Temple and Schur bounds for Mn₅ as a centred tetrahedron

Sites 1, 2, 5 are Mn⁴⁺ (s = 3/2); sites 3, 4 are Mn³⁺ (s = 2). H = Σ J Sᵢ·Sⱼ over 10 bonds (model values, cm⁻¹):
J = 44 on 3–5
J = 40 on 1–3, 1–4, 2–3, 2–4, 4–5
J = 20 on 3–4
J = 10 on 1–2
J = −10 on 2–5
J = −9 on 1–5
Bound E(S), the lowest energy of total spin S, and find the ground state's spin.

Bounds are rounded outwards (lower ones down, upper ones up), and the squared elements w and the terms of Schur's sum are rounded up. Errors and differences come from the printed numbers.

With S(…) summing spins, H is H₀ = 10 S₁·S₂ − 10 S(1,2)·S₅ + 20 S₃·S₄ + 40 S(1,2,5)·S(3,4) plus V = S₁·S₅ + 4 S₃·S₅. If S(1,2), S(1,2,5) and S(3,4) have spins a, b and c, H₀ has Kambe's levels ε = 10 a(a+1) − 25 b(b+1) − 10 c(c+1) + 20 S(S+1) − 138.75. Piece by piece,
  S₅·S(1,3) ≥ −(3/2)×(7/2 + 1) = −6.75
  3 S₃·S₅ ≥ −3×(3/2)×(2 + 1) = −13.5
Pairs in several pieces get their full J: 3 + 1 = 4 on 3–5. So V ≥ −6.75 − 13.5 = −20.25.

By Weyl, a sector's nth level is at least its nth ε − 20.25; ρ is this bound for n = 2. Its first Kambe state has ⟨H⟩ = η ≥ E, where each bond of V adds J × projection factors × the dot product of the groups it joins. V's squared elements w to other states follow from 6j symbols, and only nonzero ones are listed. Temple gives E ≥ η − Σw/(ρ − η) if η < ρ. The Schur complement gives E ≥ L if L < ρ and Σ w/(ε − 20.25 − L) ≤ η − L.

S = 1/2, 23 multiplets: (a, b, c) = (3, 9/2, 4) at ε = −822.5, (2, 7/2, 4) at −657.5, (3, 7/2, 4) at −597.5, (2, 7/2, 3) at −577.5, …
  η = −822.5 + 1×(1/2)×(9/2) + 4×(1/2)×(1/3)×(−22) = −10019/12, between −834.91667 and −834.91666, and ρ = −677.75.
  To (3, 7/2, 4) at −597.5: w = 4²×5/36 < 2.223
  To (3, 7/2, 3) at −517.5: w = 4²×5/4 = 20
  Temple: E ≥ −834.91667 − 22.223/157.16666 ≥ −835.0581.
  Schur: L = −834.9942 works, as 2.223/217.2442 + 20/297.2442 ≤ 0.01024 + 0.06729 = 0.07753 ≤ 0.07753.

S = 3/2, 40 multiplets: (a, b, c) = (3, 9/2, 4) at ε = −762.5, (3, 9/2, 3) at −682.5, (2, 7/2, 4) at −597.5, (3, 7/2, 4) at −537.5, …
  η = −762.5 + 1×(1/2)×(9/2) + 4×(1/2)×(1/3)×(−41/2) = −9287/12, between −773.9166667 and −773.9166666, and ρ = −702.75.
  To (3, 9/2, 3) at −682.5: w = 4²×11/48 < 3.66667
  To (3, 7/2, 4) at −537.5: w = 4²×77/144 < 8.55556
  To (3, 7/2, 3) at −457.5: w = 4²×55/48 < 18.3334
  Temple: E ≥ −773.9166667 − 30.55563/71.1666666 ≥ −774.3461.
  Schur: L = −774.0695 works, as 3.66667/71.3195 + 8.55556/216.3195 + 18.3334/296.3195 ≤ 0.0514119 + 0.0395506 + 0.0618704 = 0.1528329 ≤ 0.1528333.

Diagonalization certifies −834.990560 ≤ E(1/2) ≤ −834.990559. Errors from that upper end, relative to η − E ≈ −834.91666 + 834.990559 = 0.073899, with Schur and Ritz keeping the lowest Kambe states exactly:
  Weyl: ≥ −842.75 (10500%)
  Temple: ≥ −835.0581 (91%)
  1 state: ≥ −834.9942 (4.9%), ≤ −834.91666 (100%)
  2 states: ≥ −834.9942 (4.9%), ≤ −834.91666 (100%)
  3 states: ≥ −834.9936 (4.1%), ≤ −834.9263 (87%)
  5 states: ≥ −834.990561 (<0.01%), ≤ −834.990528 (0.042%)

For other spins Weyl gives E(5/2) ≥ −682.75 from (3, 9/2, 4), E(7/2) ≥ −542.75 from (3, 9/2, 4), E(9/2) ≥ −362.75 from (3, 9/2, 4), and no less for the rest. So S = 1/2 is lowest, by between −774.0695 + 834.990559 = 60.921059 and −773.9166666 + 834.99056 = 61.0738934 cm⁻¹.